The Neumann gap of a polyomino of 24 squares

· · · · · A ·
· · · · B C ·
· D · E F G H
I J K L M N ·
· O P Q R S ·
T U V · W X ·

With ∂ψ/∂n = 0 on the boundary of these 24 unit squares, the continuum −∇² has λ₁ = 0. Bound λ₂. Where is its eigenfunction steepest?

Bounds are rounded outwards (lower ones down, upper ones up). Widths come from the printed bounds.

Let m be the mean of ψ on a square. Over adjacent pairs, Σ(m − m′)² ≤ ∫|∇ψ|², and the variance within the squares is at most ∫|∇ψ|²/π². Adding the variances between and within them gives 1/λ₂ ≤ 1/a + 1/π², where a is the gap of the squares' graph Laplacian.

Dropping CG, FM, GN, OP, PQ, QR, RS, UV and WX leaves a tree. Join every pair of squares by its path. By Cauchy–Schwarz, 24/a is at most the largest total length of the paths through one link.

link | smaller side | sizes | each side's summed distances to it | total length
KL | DIJKOPTUV | 9, 15 | 17, 38 | 9×15 + 15×17 + 9×38 = 732
EL | ABCEFGH | 7, 17 | 15, 42 | 7×17 + 17×15 + 7×42 = 668
EF | ABCFGH | 6, 18 | 9, 59 | 6×18 + 18×9 + 6×59 = 624
JK | DIJOTU | 6, 18 | 8, 56 | 6×18 + 18×8 + 6×56 = 588
LM | MNRSWX | 6, 18 | 9, 49 | 6×18 + 18×9 + 6×49 = 564
BF | ABC | 3, 21 | 3, 80 | 3×21 + 21×3 + 3×80 = 366
JO | OTU | 3, 21 | 3, 76 | 3×21 + 21×3 + 3×76 = 354
MN | NSX | 3, 21 | 3, 70 | 3×21 + 21×3 + 3×70 = 336
BC | AC | 2, 22 | 1, 101 | 2×22 + 22×1 + 2×101 = 268
OU | TU | 2, 22 | 1, 97 | 2×22 + 22×1 + 2×97 = 260
NS | SX | 2, 22 | 1, 91 | 2×22 + 22×1 + 2×91 = 248
FG | GH | 2, 22 | 1, 83 | 2×22 + 22×1 + 2×83 = 232
MR | RW | 2, 22 | 1, 73 | 2×22 + 22×1 + 2×73 = 212
KP | PV | 2, 22 | 1, 67 | 2×22 + 22×1 + 2×67 = 200
AC | A | 1, 23 | 0, 123 | 23 + 123 = 146
TU | T | 1, 23 | 0, 119 | 23 + 119 = 142
SX | X | 1, 23 | 0, 113 | 23 + 113 = 136
GH | H | 1, 23 | 0, 105 | 23 + 105 = 128
RW | W | 1, 23 | 0, 95 | 23 + 95 = 118
PV | V | 1, 23 | 0, 89 | 23 + 89 = 112
DJ | D | 1, 23 | 0, 81 | 23 + 81 = 104
IJ | I | 1, 23 | 0, 81 | 23 + 81 = 104
LQ | Q | 1, 23 | 0, 63 | 23 + 63 = 86

So a ≥ 2/61 and λ₂ ≥ 0.0326. The full Laplacian has the diagonal (1, 2, 3, 1, 2, 4, 4, 1, 1, 4, 3, 4, 4, 3, 3, 4, 3, 4, 3, 1, 3, 2, 2, 2). With 0.132 taken off it, the pivots are 0.868, 1.87, 1.18, 0.868, 1.87, 2.55, 2.19, 0.412, 0.868, 1.56, 2.23, 2.68, 2.46, 0.707, 1.98, 2.29, 1.07, −0.919, 16.5, 0.868, 1.19, 0.543, 1.47, 0.017. Only R's is negative, so a > 0.132 and λ₂ ≥ 0.130. From above, try a bilinear ψ with these corner values:

  ·   ·   ·   ·   · −20 −20   ·
  ·   ·   ·   · −16 −18 −19   ·
  ·  18  19  −6 −11 −15 −17 −17
 21  19  15   1  −7 −12 −15 −17
 21  19  14   6  −3  −9 −11   ·
 22  20  16  10  −4  −8  −9   ·
 22  21  17  16  −7  −7  −9   ·

Summed from A to X, ∫|∇ψ|² = (16 + 154 + 52 + 52 + 444 + 196 + 76 + 16 + 24 + 124 + 786 + 556 + 256 + 112 + 136 + 352 + 832 + 154 + 28 + 16 + 102 + 172 + 46 + 16)/6 = 2359/3, ∫ψ² = (13348 + 8176 + 10738 + 11362 + 1410 + 4654 + 7870 + 9808 + 14412 + 10162 + 3300 + 298 + 2290 + 5026 + 10780 + 4936 + 592 + 1372 + 3094 + 16264 + 12372 + 7912 + 1540 + 2458)/36 = 82087/18 and ∫ψ = −1. Without its mean, ψ gives λ₂ ≤ 0.173. On triangles of diameter h, Crouzeix–Raviart elements with Liu's correction, and conforming linear ones, give these lower and upper bounds:

h | edges | lower | upper | width/upper | time
1 | 160 | 0.142 | 0.174 | 18% | 10 ms
1/2 | 608 | 0.150 | 0.163 | 8.0% | 30 ms
1/4 | 2368 | 0.1533 | 0.1582 | 3.1% | 50 ms
1/8 | 9344 | 0.1547 | 0.1567 | 1.3% | 0.3 s (also bounding λ₃ to λ₆)

As the last mesh also gives λ₃ ≥ 0.385, the level is simple. An accurate trial state spends these percentages of its kinetic energy in each square, uncertified (rounding makes the sum 97%):

 ·  ·  ·  ·  · <1  ·
 ·  ·  ·  ·  2  1  ·
 ·  1  ·  7  6  2 <1
<1  4 15 13  5  2  ·
 ·  2 10 15  4  1  ·
 1  2  3  ·  1 <1  ·

K, L and Q take 43% of it, on 13% of the area.